Ground-state bootstrap of two coupled Kerr oscillators with one-photon driving

Bosonic modes a and b have, with no cut-off on the number of quanta,
  H = a†²a² − 3a†a − 3(a† + a) + b†²b² − b†b − 0.5(b† + b) − 0.5(a†b† + ab).
Bound its lowest eigenvalue E₀ on both sides.

Bounds, including derived ones, are rounded outwards (lower ones down, upper ones up). Widths and growth factors come from the printed numbers, and keep two significant digits.

Means are taken in a ground state, averaged over complex conjugation, so they are real. The equations of motion are
  [a, H] = 2a†a² − 3a − 0.5b† − 3
  [b, H] = 2b†b² − 0.5a† − b − 0.5
Stationarity, ⟨[O, H]⟩ = 0, gives
  O = a: 2⟨a†a²⟩ − 3⟨a⟩ − 0.5⟨b⟩ − 3 = 0
  O = b: 2⟨b†b²⟩ − 0.5⟨a⟩ − ⟨b⟩ − 0.5 = 0
  O = a²: 4⟨a†a³⟩ − 4⟨a²⟩ − ⟨b†a⟩ − 6⟨a⟩ = 0
  O = a†b: −2⟨a†b†a²⟩ + 2⟨b†²ab⟩ − 0.5⟨a²⟩ + 2⟨b†a⟩ + 0.5⟨b²⟩ − 0.5⟨a⟩ + 3⟨b⟩ = 0
  O = ab: 2⟨a†a²b⟩ + 2⟨b†ab²⟩ − 0.5⟨a†a⟩ − 4⟨ab⟩ − 0.5⟨b†b⟩ − 0.5⟨a⟩ − 3⟨b⟩ − 0.5 = 0
No operator lowers the ground energy, so ⟨O†[H, O]⟩ ≥ 0:
  O = a: −2⟨a†²a²⟩ + 3⟨a†a⟩ + 0.5⟨ab⟩ + 3⟨a⟩ ≥ 0
  O = a†: 2⟨a†²a²⟩ + ⟨a†a⟩ − 0.5⟨ab⟩ − 3⟨a⟩ − 3 ≥ 0
  O = b: −2⟨b†²b²⟩ + 0.5⟨ab⟩ + ⟨b†b⟩ + 0.5⟨b⟩ ≥ 0
  O = b†: 2⟨b†²b²⟩ − 0.5⟨ab⟩ + 3⟨b†b⟩ − 0.5⟨b⟩ − 1 ≥ 0
  O = a†a: 0.5⟨ab⟩ + 3⟨a⟩ ≥ 0
  O = a†b: 2⟨a†²b†a²b⟩ − 2⟨a†b†²ab²⟩ + 0.5⟨a†a²b⟩ + 2⟨a†b†ab⟩ − 0.5⟨b†ab²⟩ − 2⟨b†²b²⟩ + 0.5⟨a†ab⟩ − 3⟨b†ab⟩ + ⟨ab⟩ − 2⟨b†b⟩ + 0.5⟨b⟩ ≥ 0

For a short certificate, H equals −15.3 + v†Gv, where the positive pivots of G's Gaussian elimination show that it is a sum of squares:
  v = (b†b, a†a, b, a, b†, a†, 1), G = [1, 0, 0.405, 0.091, −0.405, −0.091, −1.42; 0, 1, 0.138, 0.617, −0.138, −0.617, −2.9; 0.405, 0.138, 0.556, −0.039, 0, −0.23, −1.14; 0.091, 0.617, −0.039, 1.221, −0.27, 0, −3.57; −0.405, −0.138, 0, −0.27, 0.284, 0.039, 1.045; −0.091, −0.617, −0.23, 0, 0.039, 0.579, 1.187; −1.42, −2.9, −1.14, −3.57, 1.045, 1.187, 14.437], pivots ≈ 1.0, 1.0, 0.37, 0.76, 0.0048, 0.0049, 0.036
So E₀ ≥ −15.3.

By themselves, squares O†O with O above degree 2 add nothing, since their leading terms can't cancel. They count in the rows that impose both ⟨O†O⟩ ≥ 0 and ⟨O†[H, O]⟩ ≥ 0. The table has the least and greatest ⟨H⟩ that the constraints allow, for all O up to a degree, from exactly checked semidefinite duals. The width between them is relative to 1.70, the best upper bound's gain over the best coherent state, whose energy is about −13.345.

constraints | free moments | lower | upper | width | seconds
squares only | 37 | −15.0513 | none | — | 0.05
both, degree 2 | 51 | −15.0511 | −13.44 | 0.95 | 0.2
both, degree 3 | 120 | −15.044919 | −15.04463 | 1.7×10⁻⁴ | 2
both, degree 4 | 228 | −15.04490634 | −15.04490633 | 5.9×10⁻⁹ | 30

A trial state with 30 oscillator states a mode gives E₀ ≤ −15.04490633. With constraints left out at degree 3, each bound's distance from the opposite end of the best interval, [−15.04490634, −15.04490633], grows by the factor in brackets:

restriction | lower | upper
O above degree 2 only annihilates | −15.0486 (×290) | −14.89 (×560)
O above degree 2 has at most one creation operator | −15.0473 (×190) | −14.993 (×190)
no O above degree 2 mixes modes | −15.04544 (×42) | −15.033 (×43)
⟨O†[H, O]⟩ ≥ 0 only to degree 2, stationarity kept | −15.04565 (×59) | −15.023 (×79)
⟨O†O⟩ only to degree 2 | −15.0486 (×290) | −15.002 (×160)

With ⟨H⟩ at most the trial state's energy, the constraints bound other means, beside uncertified values.

mean of | certified at degree 3 | an optimum with squares only
a†a | [2.89532, 2.89535] | 2.90
b†b | [1.41003, 1.41008] | 1.42
a†²a² | [6.61021, 6.61032] | 6.61
a† + a | [3.24743, 3.24746] | 3.25
a†² + a² | [4.32718, 4.32722] | 4.32
a†b + b†a | [3.33780, 3.33791] | 3.33
a†b† + ab | [3.74548, 3.74557] | 3.74
a†b†ab | [4.21965, 4.21980] | 4.23

The best coherent state, rounded to a = 1.6 and b = 1.1, gives E₀ ≤ −13.332. The ratio ⟨a†²a²⟩/⟨a†a⟩² is in [0.7885, 0.7886], so the number distribution is narrower than Poisson's. The variance of a + a† is in [0.5718, 0.5722], below the vacuum's 1. The covariance of a†a and b†b is positive, in [0.13697, 0.13732].